Using the spin of an open shell in a 2-RDM bound: 7 electrons in 6 orbitals of the radical cation of oxirene with its C1–O bond stretched to 1.80 Å

C₂H₂O⁺, the radical cation of oxirene (SMILES C1=CO1, with its heavy atoms numbered from the left), with its C1–O bond stretched from 1.37 to 1.80 Å. It lies in the xy plane. Bond lengths in Å: C1–C2 1.36; C2–O 1.26. We keep 7 electrons in 6 localized ROHF/cc-pVDZ orbitals of the doublet, and freeze the other 14. Filled in the mean field: 1 = sp(O), 2 = p(C1) + p(O), 3 = πz(C2–O). Half filled: 4 = πz*(C1–O). Empty: 5 = pz(C1) − pz(C2) + pz(O), 6 = σ*(C1–O).

H = Σ h_pq E_pq + ½ Σ (pq|rs)(E_pq E_rs − δ_qr E_ps), where E_pq = a_p†a_q + b_p†b_q, and a and b annihilate up and down electrons. Our bounds are for this finite model, defined by these rounded integrals, with h_pq = h_qp, (pq|rs) = (qp|rs) = (rs|pq) and all others zero. Repulsion integrals under 5 were replaced by their mean field. All energies are in millihartree.
h11 = −4749, h22 = −4162, h33 = −3913, h44 = −2821, h55 = −2826, h66 = −2809, h12 = 1, h16 = 11, h26 = −545, h34 = 560, h35 = −473, h45 = 432
(11|11) = 894, (11|22) = 661, (11|33) = 574, (11|44) = 352, (11|55) = 398, (11|66) = 372, (22|22) = 657, (22|33) = 543, (22|44) = 378, (22|55) = 413, (22|66) = 424, (33|33) = 558, (33|44) = 383, (33|55) = 461, (33|66) = 383, (44|44) = 504, (44|55) = 384, (44|66) = 489, (55|55) = 521, (55|66) = 376, (66|66) = 577
(12|12) = 92, (13|13) = 66, (14|14) = 26, (15|15) = 30, (16|16) = 26, (23|23) = 24, (24|24) = 10, (25|25) = 8, (26|26) = 99, (34|34) = 88, (35|35) = 106, (36|36) = 8, (45|45) = 71, (46|46) = 24, (56|56) = 7
(11|16) = 13, (11|26) = 170, (11|34) = −166, (11|35) = 145, (11|45) = −110, (22|26) = 126, (22|34) = −111, (22|35) = 92, (22|45) = −71, (33|26) = 85, (33|34) = −96, (33|35) = 51, (33|45) = −78, (44|12) = −9, (44|16) = −18, (44|26) = −42, (44|34) = 39, (44|35) = 32, (44|45) = 59, (55|26) = 19, (55|34) = −7, (55|35) = −59, (55|45) = −43, (66|12) = −18, (66|16) = −25, (66|26) = −58, (66|34) = 32, (66|35) = 38, (66|45) = 57
(12|16) = 45, (12|26) = 7, (12|34) = −6, (13|14) = −41, (13|15) = 43, (14|15) = −27, (16|26) = 11, (16|34) = −8, (16|45) = −8, (23|24) = −10, (23|25) = 11, (23|36) = 6, (23|46) = −9, (24|36) = −7, (24|46) = −5, (24|56) = −6, (25|46) = −7, (26|34) = −75, (26|35) = 39, (26|45) = −62, (34|35) = −58, (34|45) = 61, (35|45) = −5, (36|56) = 6, (46|56) = 8

How cheaply can we narrow the window on the energy E of the lowest doublet, and how much comes from its spin alone? The variational 2-RDM (two-electron reduced density matrix) lower bound, or bootstrap, is a semidefinite program. Its unknowns are the one- and two-body moments (expectation values), and it minimizes ⟨H⟩ under conditions that the true state meets. The moments that it finds, the minimizer, need not be those of any state. They can be taken real, and averaged over spin rotations and the changes of orbitals' signs that leave H unchanged. For an open shell, averaging over rotations makes the program smaller but the bound weaker. We start with the sum rules ⟨N⟩ = 7, ⟨E_pq N⟩ = 7⟨E_pq⟩ and ⟨S²⟩ = ¾, and with ⟨O†O⟩ ≥ 0 for every O that removes two electrons (the P condition), adds two (Q) or moves one (G). Our plan from the start is to take the state with Sz = S in place of the average over rotations. In the first step we compare that with some cheap conditions, and then we set a target for the gap. At each later step we try further conditions, going on to larger ones, up to a limit, if none gains much. We shortlist them by their results, and from that list keep the cheapest that meets the target, or else the cheapest that gains at least nine tenths as much as the best.

For orbital 1, say, α1 = a1†a1, β1 = b1†b1, α1′ = 1 − α1, n1 = E11, m1 = 2 − n1, S1 is its spin, and z1 and d1 project on zero and double occupation. A configuration lists the number of electrons in each orbital. The upper bound comes from a trial state, here the lowest doublet eigenvector, at −17569.750. Its main configurations, with their weights rounded down, are 222100 91.6%, 221110 1.7%, 212011 1.1%, 220120 1.1%, 211201 1.0%, 202102 0.64%. Numbers are computed in floating point unless they are called proved. Proved bounds are rounded outwards. Unproved energies and gains can be off by 1 in their last digit, as we round them so that they add up. Working uses the printed numbers, an expectation value given without working uses the unrounded moments, and a 0 may be a small number rounded.

Step 1. P, Q and G give −17580.587, which leaves a gap of 10.837. We show a few of the moments, rounded, in units of 10⁻⁴. We mostly pick ones that differ a lot from the trial state's, or that a test below depends on.
moment | meaning | trial state | minimizer
d5 | orbital 5 doubly occupied | 124 | 262
n6 | electrons in σ*(C1–O) | 484 | 690
m3n5 | holes in πz(C2–O) times electrons in orbital 5 | 773 | 1173
S2·S5 | spin correlation of orbital 2 and orbital 5 | 14 | 66
S4·S5 | spin correlation of πz*(C1–O) and orbital 5 | −150 | −180
S4·S6 | spin correlation of πz*(C1–O) and σ*(C1–O) | 8 | 54
E53² | a pair from πz(C2–O) to orbital 5 | −2029 | −2647
Against the trial state, the minimizer changes the terms of H that move no electrons by +16.07. Among the others, it saves most on moving a pair from πz(C2–O) to orbital 5 (−6.55), then an electron from πz(C2–O) to πz*(C1–O) (−5.42), then two electrons from orbital 2 and πz*(C1–O) to orbital 5 and σ*(C1–O) (−4.93).

In this step we search separately for inequalities that involve the total spin, and reserve up to two numbered tests for them, even if other kinds of test promise more. To find the other numbered tests, we scan thousands of simple inequalities and equations at the minimizer, and pick a few that it breaks, favouring short ones with a large estimated gain.

(1) Let T = S2 + S6, the spin of orbital 2 and σ*(C1–O), and R = S − T. They must couple to spin ½, so T·S = ½(S² + T² − R²) is 0 if T² = 0, and otherwise has these ranges: T² = ¾, −¼ to ¾; T² = 2, −½ to 1. So T² − T·S ≥ 0.
⟨T·R⟩ = ⟨S1·S2 + S2·S3 + S2·S4 + S2·S5 + S1·S6 + S3·S6 + S4·S6 + S5·S6⟩ = 0 + (−27) + 22 + 66 + 0 + 36 + 54 + (−6) = 145
With T·S = T² + T·R, ⟨T² − T·S⟩ = ⟨−T·R⟩ = −145, which is impossible. The trial state gives 8.9.

(2) X = α4 + α5 − α3′ takes integer values, so X(X − 1) ≥ 0.
⟨½X(X − 1)⟩ = ⟨α3′ − α3′α4 − α3′α5 + α4α5⟩ = 371 − 233 − 294 + 101 = −55, which is impossible. The trial state gives 1.8.

Erdahl's T1 condition is ⟨O†O + OO†⟩ ≥ 0 for any sum O of products of three annihilators. The three-body terms cancel. T2 is like T1, but for products of a creator followed by two annihilators. T2′ extends T2 by letting each of its two squares add its own single annihilators, on any of the same orbitals, to O. Braces limit O to some orbitals. Three sets in braces give the orbitals for each of O's three factors. We can ask that a few orbitals have a positive reduced density matrix, with only the electron numbers and spins that the other orbitals can complete. Its higher moments are new unknowns, shared with any other condition on those orbitals.
A condition's cost is its number of Lagrange multipliers: one for an equation or inequality, and r(r + 1)/2 for each spin block with r rows, which makes 2034 for P, Q and G. Its least eigenvalue is that of its matrix at the current minimizer, in the moments' units, with a row for each distinct product of operators. Its gain is the rise in the bound when we add it and solve again. A density matrix has a row for each allowed state. Higher moments are chosen to make the least eigenvalue as large as possible, even where kept conditions share them.
Instead of averaging over rotations, we can take the member |ψ⟩ of the multiplet with Sz = S. Its up and down moments are then separate unknowns, the sum rules say that N↑ − 4, N↓ − 3 and S₊ = Σ a_p†b_p annihilate it, and each block has one change in Sz instead of one spin.
To search for good orbitals for a type of condition, we estimate the gains of many choices, solve with up to three of the most promising, and list the best. Other candidates may just take the orbitals of a numbered test. In all we solve with 15 conditions, and list 9.
condition | cost | least eigenvalue | gain
(1) alone | 1 | – | 1.162
(2) alone | 1 | – | 1.366
(1) for every choice of orbitals | 15 | – | 1.162
T2′ on {4,5} | 81 | −11 | 0.010
density matrix of {3,4,5} | 104 | −5.0 | 2.267
T2 on {2,6}†{3,5}{4,5} | 126 | −97 | 2.569
T1 on {3,4,5}{3,4,5}{2,4,5,6} | 379 | −158 | 6.170
T2′ on {2,6}†{3,4,5}{3,4,5} | 427 | −156 | 4.805
P, Q and G for Sz = S | 5772 | – | 7.833
Taking Sz = S gains most in this table, but we put a low cap on the others' cost. Adding all of T1 instead would gain 6.861 at a cost of 2695. As planned, we take Sz = S from now on, and the gap falls to 3.004. We set a target of 0.3.

Step 2.
moment | meaning | trial state | minimizer
n6 | electrons in σ*(C1–O) | 484 | 577
m3n5 | holes in πz(C2–O) times electrons in orbital 5 | 773 | 857
α4 − β4 | spin density of πz*(C1–O) | 9377 | 9316
α6 − β6 | spin density of σ*(C1–O) | 17 | 41
E62² | a pair from orbital 2 to σ*(C1–O) | −1554 | −1878

The negative eigenvalues of the whole T1 matrix, over spin orbitals, add up to −558 in those units, with most weight on products of the orbitals 235 (11%), 345 (9%), 456 (8%) and 356 (8%). Those of T2 add up to −2926, led by 6†35 (4%), 4†35 (3%), 5†46 (3%) and 4†25 (3%).

(3) In a doublet, the spins of πz(C2–O) and πz*(C1–O) are correlated equally along every axis, since S3·S4 − 3 S3z S4z has spin 2, which can't couple ½ to ½.
⟨S3·S4 − 3 S3z S4z⟩ = ⟨½ α3′α4 − ½ β3′α4 − ½ α3′β4 − a3†b4†b3a4 + ½ β3′β4⟩ = ½(160) − ½(410) − ½(44) − 38 + ½(353) = −8.5, which is impossible.

(4) This tests the amplitude for moving an electron from πz*(C1–O) to orbital 5 with the T1 operators u = a1b3b5 and v = a1b3b4, writing (u,v) for ⟨u†v + vu†⟩.
(u,u) = ⟨α1β3β5 + α1′β3′β5′⟩ = ⟨β5 + α1′β3′ − α1′β5 − β3′β5⟩ = 234 + 1 − 3 − 232 = 0
(v,v) = ⟨α1β3β4 + α1′β3′β4′⟩ = ⟨β4 + α1′β3′ − α1′β4 − β3′β4⟩ = 362 + 1 − 3 − 353 = 7
(u,v) = ⟨b5†b4 − b5†b4α1′ − b5†b4β3′⟩ = −160 − (−2) − (−165) = 7
For O = 2u − v, (O,O) = 4(0) + 7 − 4(7) = −21, which is impossible. The trial state gives 4.5. Mixing in 21/25.5 ≈ 82% of the trial state would repair it, so alone it can close at most that much of the gap.

Spin-resolved P, Q and G count only the part of O|ψ⟩ whose spin equals its Sz = M ≥ 0. With O′ = [S₊, O] and O″ = [S₊, O′], its squared norm is ⟨O†O⟩ − ⟨O′†O′⟩/(2M + 2) + ⟨O″†O″⟩/(2(2M + 2)(2M + 3)). The quadrupole sum rules say that all two-body operators of spin 2 have zero expectation in a doublet.
We solve with 19 conditions, and list 12. From a long list like this one we also drop some at random, but never the best of all.
condition | cost | least eigenvalue | gain
(4) alone | 1 | – | 0.040
(4) with any coefficients | 3 | −4.2 | 0.040
T2′ on {5}†{6}{2,6} | 112 | −8.8 | 0.030
T2 on {1,6} | 116 | −1.3 | 0.010
quadrupole sum rules | 120 | – | 0.136
T1 on {3,4,5,6} | 620 | −20 | 0.291
T2 on {2,6}†{3,4,5}{3,4,5} | 642 | −51 | 1.044
density matrices of {2,3,6}, {2,5,6} and {3,4,5} | 654 | – | 0.345
spin-resolved P | 786 | −3.1 | 0.030
spin-resolved Q | 786 | −13 | 0.056
density matrices of {2,3,6}, {2,4,6}, {2,5,6} and {3,4,5} | 872 | – | 0.402
spin-resolved G | 3294 | −22 | 0.306
We keep T2 on {2,6}†{3,4,5}{3,4,5}, and the gap falls to 1.960.

Step 3.
moment | meaning | trial state | minimizer
n6 | electrons in σ*(C1–O) | 484 | 562
z1 | sp(O) empty | 4 | 7
α4 − β4 | spin density of πz*(C1–O) | 9377 | 9326
α6 − β6 | spin density of σ*(C1–O) | 17 | 46
E62² | a pair from orbital 2 to σ*(C1–O) | −1554 | −1717

The negative eigenvalues of T1 add up to −180, led by 345 (12%), 356 (8%), 235 (7%) and 266 (7%). Those of T2 add up to −987, led by 6†35 (3%), 4†35 (3%), 6†26 (3%) and 5†45 (3%).

(5) X = α1′ + α4 − β1′ takes integer values, so X(X − 1) ≥ 0.
⟨½X(X − 1)⟩ = ⟨β1′ − α1′β1′ + α1′α4 − β1′α4⟩ = 8 − 7 + 2 − 5 = −2, which is impossible. The trial state gives 0.5. So alone it can close at most 2/2.5 ≈ 80% of the gap.

(6) In a doublet, the spins of πz(C2–O) and orbital 5 are correlated equally along every axis, since 3 S3z S5z − S3·S5 has spin 2, which can't couple ½ to ½.
⟨3 S3z S5z − S3·S5⟩ = ⟨−½ α3′α5 + ½ β3′α5 + ½ α3′β5 + a3†b5†b3a5 − ½ β3′β5⟩ = −½(173) + ½(292) + ½(121) + (−13) − ½(222) = −4, which is impossible.

We solve with 30 conditions, and list 12.
condition | cost | least eigenvalue | gain
(5) alone | 1 | – | 0.009
density matrix of {1,4} | 26 | – | 0.009
T2 on {1,6} | 116 | −2.0 | 0.016
quadrupole sum rules | 120 | – | 0.097
spin-resolved P | 786 | −0.78 | 0.011
spin-resolved Q | 786 | −5.7 | 0.020
T1 on {2,3,4,5,6} | 2660 | −18 | 0.378
spin-resolved G | 3294 | −8.2 | 0.162
T1 on {2,3,5,6}{2,3,5,6}{1,3,4,5,6} | 4964 | −15 | 0.385
T2 on {1,3,4,5} | 8432 | −9.4 | 0.089
all of T1 | 8610 | −19 | 0.594
T2′ on {1,2,3,4,6}†{3,4,5}{3,5,6} | 13586 | −22 | 0.345
We keep all of T1, and the gap falls to 1.366.

Step 4. The unit is now 10⁻⁵.
moment | meaning | trial state | minimizer
n6 | electrons in σ*(C1–O) | 4844 | 5408
z1 | sp(O) empty | 41 | 56
α4 − β4 | spin density of πz*(C1–O) | 93769 | 93408
α5 − β5 | spin density of orbital 5 | 2365 | 2553
E62² | a pair from orbital 2 to σ*(C1–O) | −15539 | −16776
Against the trial state, the minimizer changes the terms of H that move no electrons by +4.21. Among the others, it saves most on moving a pair from orbital 2 to σ*(C1–O) (−1.22), then two electrons from orbital 2 and πz*(C1–O) to orbital 5 and σ*(C1–O) (−1.04), then an electron from orbital 2 to σ*(C1–O) (−0.87).

The negative eigenvalues of T2 add up to −2054, led by 6†26 (7%), 2†26 (6%), 3†34 (4%) and 1†16 (3%).

(7) X = α1′ + β6 − β1′ takes integer values, so X(X − 1) ≥ 0.
⟨½X(X − 1)⟩ = ⟨β1′ − α1′β1′ + α1′β6 − β1′β6⟩ = 63 − 56 + 25 − 42 = −10, which is impossible. The trial state gives 1.5.

(8) In a doublet, the spins of πz*(C1–O) and orbital 5 are correlated equally along every axis, since 3 S4z S5z − S4·S5 has spin 2, which can't couple ½ to ½.
⟨3 S4z S5z − S4·S5⟩ = ⟨½ α4α5 − ½ β4α5 − ½ α4β5 + a4†b5†b4a5 + ½ β4β5⟩ = ½(1679) − ½(1670) − ½(2106) + 1025 + ½(5) = −21, which is impossible.

We solve with 12 conditions, and list 11.
condition | cost | least eigenvalue | gain
(7) alone | 1 | – | 0.007
(7) for every choice of orbitals | 30 | – | 0.007
quadrupole sum rules | 120 | – | 0.071
density matrix of {1,2,6} | 218 | – | 0.034
spin-resolved Q | 786 | −24 | 0.009
spin-resolved P | 786 | −2.0 | 0.002
density matrices of {1,2,6}, {1,3,6}, {1,4,6} and {1,5,6} | 872 | – | 0.045
spin-resolved G | 3294 | −17 | 0.080
T2 on {1,2,3,6} | 8432 | −17 | 0.029
T2 on {2,3,4,5,6}†{2,3,4,6}{2,4,5,6} | 29940 | −125 | 0.738
T2′ on {2,3,4,5,6} | 36960 | −196 | 0.988
We keep T2′ on {2,3,4,5,6}, and the gap falls to 0.378.

Step 5.
moment | meaning | trial state | minimizer
m2 | holes in orbital 2 | 4806 | 4993
n6 | electrons in σ*(C1–O) | 4844 | 5058
α4 − β4 | spin density of πz*(C1–O) | 93769 | 93670
α5 − β5 | spin density of orbital 5 | 2365 | 2408
E62E54 | electrons from orbital 2 to σ*(C1–O) and from πz*(C1–O) to orbital 5 | 12796 | 13301

The negative eigenvalues of T2 add up to −547, led by 1†16 (9%), 1†15 (8%), 1†13 (7%) and 1†14 (6%).

(9) In a doublet, the spins of orbital 2 and σ*(C1–O) are correlated equally along every axis, since 3 S2z S6z − S2·S6 has spin 2, which can't couple ½ to ½.
⟨3 S2z S6z − S2·S6⟩ = ⟨−½ α2′α6 + ½ β2′α6 + ½ α2′β6 + a2†b6†b2a6 − ½ β2′β6⟩ = −½(2506) + ½(840) + ½(787) + 1634 − ½(2403) = −7, which is impossible.

We solve with 11 conditions, and list 10.
condition | cost | least eigenvalue | gain
quadrupole sum rules | 120 | – | 0.022
density matrix of {1,2,6} | 218 | – | 0.021
spin-resolved P | 786 | −4.8 | 0.002
spin-resolved Q | 786 | −7.9 | 0.004
T2 on {1,6}†{1,3,4}{1,5,6} | 2822 | −11 | 0.022
spin-resolved G | 3294 | −23 | 0.027
T2 on {2,3,4,5,6}†{2,3,4,6}{2,4,5,6} | 29940 | 0 | 0.000
T2′ on {1,3,4,5,6}†{1,5,6}{1,2,3,4} | 36386 | −21 | 0.037
T2′ on {1,3,4,5,6} | 36960 | −30 | 0.037
all of T2′ | 109632 | −82 | 0.211
The last addition has cut the gain of T2 on {2,3,4,5,6}†{2,3,4,6}{2,4,5,6} from 0.738 to 0.000. We keep all of T2′, and the gap falls to 0.167.

That meets the target. All three spin-resolved conditions and the quadrupole sum rules, in place of our additions, would leave 2.487. Leaving out each addition in turn would lose 0.000, 0.001, 0.000 and 0.211. So T2′ on {2,3,4,5,6}, the costliest that the target can spare, could now be dropped, which would save 36960 and leave a gap of 0.167. For comparison, P, Q and G for Sz = S would leave 1.370 with all of T1 at a cost of 8610, or 0.168 with all of T2′ at a cost of 109632.

For the conditions that we kept, the Lagrange multipliers write H as a constant plus terms with nonnegative expectation values (a sum-of-squares certificate, too long to print). Rounding them and the trial state, checking in exact arithmetic and rounding the result outwards proves −17569.918 ≤ E ≤ −17569.749.
Evaluating the certificate in the trial state shows where the remaining gap is, rounded so as to add up: 0.002 in P, 0.005 in Q, 0.006 in G, 0.001 in all of T1 and 0.153 in all of T2′. The other conditions have under 0.001 each.